A particle in a heptomino

· A B C
· D E ·
F G · ·

A to G are unit squares. Bound the lowest eigenvalue λ of the continuum −∇² in the lettered region, with ψ = 0 on its walls. Where is the coarse lower bound's slack?

Bounds are rounded outwards (lower ones down, upper ones up). Gaps come from the printed bounds.

Enlarging the region lowers λ, so the enclosing 4×3 box gives λ ≥ π²(1/16 + 1/9) ≥ 1.713. Rounding it into a disc of the same area 7 also lowers it (Faber–Krahn), so λ ≥ 2.4048²π/7 ≥ 2.595. Along a wall-to-wall chord of length ℓ, the kinetic energy is at least π²/ℓ² per unit probability. Summed over the axis-parallel chords through a point, 1/ℓ² is 1/9 + 1/9 = 2/9 in A; 1/9 + 1/4 = 13/36 in B, D and G; 1/4 + 1/4 = 1/2 in E; 1/9 + 1 = 10/9 in C; 1/4 + 1 = 5/4 in F. So λ ≥ 2π²/9 ≥ 2.193.

The inscribed 2×2 rectangle ABDE gives λ ≤ π²/2 ≤ 4.935. A better trial state mixes the normalized ground states of three rectangles, each extended by zero: u₁ on ABDE (2×2, level 4.935), u₂ on ABC (3×1, level 10.97) and u₃ on ADG (1×3, level 10.97). Where they overlap, (∫uᵢuⱼ, ∫∇uᵢ·∇uⱼ) is (0.486, 1.74) for u₁u₂ and u₁u₃; (0.128, 0.282) for u₂u₃. These are rounded to the safe side, and ψ = 10u₁ + u₂ + u₃ has ∫ψ² ≥ 121.696 and ∫|∇ψ|² ≤ 585.604, so λ ≤ 4.813.

Hersch's method gives each shared edge its own number p, and adds p∫ψ² over that edge to the energy on one side and −p∫ψ² on the other, which changes nothing in total. Each square then separates into intervals with these Robin coefficients at their ends (∞ at walls), and λ is at least the lowest square's level. The table gives each interval's two coefficients and its ground state, with rounded constants and coordinates measured within the square, and adds up the exact levels, each rounded down.

square | x ends: ground state | y ends: ground state | level ≥
A | (∞, −0.2): sin(1.43x) | (−0.2, ∞): sin(1.43(1−y)) | 2.05 + 2.05 = 4.10
B | (0.2, 2.4): sin(1.25(1−x) + 0.48) | (0.1, ∞): sin(1.63(1−y)) | 1.56 + 2.66 = 4.22
C | (−2.4, ∞): sinh(2.36(1−x)) | (∞, ∞): sin(πy) | −5.56 + 9.86 = 4.30
D | (∞, 0.3): sin(1.74x) | (1.4, 0.2): cos(1.09y − 0.91) | 3.03 + 1.18 = 4.21
E | (−0.3, ∞): sin(1.35(1−x)) | (∞, −0.1): sin(1.50y) | 1.82 + 2.26 = 4.08
F | (∞, −2.4): sinh(2.36x) | (∞, ∞): sin(πy) | −5.56 + 9.86 = 4.30
G | (2.4, ∞): sin(2.36(1−x)) | (∞, −1.4): sinh(1.14y) | 5.58 − 1.31 = 4.27

Hence λ ≥ 4.08, set by E. Subdividing tightens this. Each row below uses the optimal p on its grid for the lower bound, and Rayleigh–Ritz with piecewise biquadratic functions for the upper one. Graded parts grow as 1:3:5:… from both ends.

parts per side | numbers p | functions | lower | upper | gap/upper | time
1 | 7 | 15 | 4.17 | 4.58 | 9.0% | 7 ms
2 equal | 42 | 85 | 4.33 | 4.52 | 4.2% | 10 ms
4 equal | 196 | 393 | 4.414 | 4.497 | 1.8% | 30 ms
8 equal | 840 | 1681 | 4.454 | 4.491 | 0.82% | 70 ms
8 graded | 840 | 1681 | 4.469 | 4.488 | 0.42% | 80 ms
16 graded | 3472 | 6945 | 4.4817 | 4.4869 | 0.12% | 0.4 s

The certificate's 4.08 closes 78% of the gap between Faber–Krahn's 2.595 and the upper bound 4.4869.

With undivided squares, the best p makes all 7 levels equal, and their Lagrange multipliers act as probabilities. On the best trial state the 7 inequalities have a total slack of 4.4869 − 4.17 ≈ 0.32. The shares, uncertified, are:

square | multiplier | trial probability | slack
D | 29.1% | 27.0% | 45.6%
B | 25.4% | 26.2% | 28.5%
E | 23.5% | 23.8% | 9.1%
A | 16.2% | 20.8% | 0.6%
G | 3.8% | 1.3% | 12.3%
C | 1.4% | 0.8% | 3.3%
F | 0.6% | 0.1% | 0.6%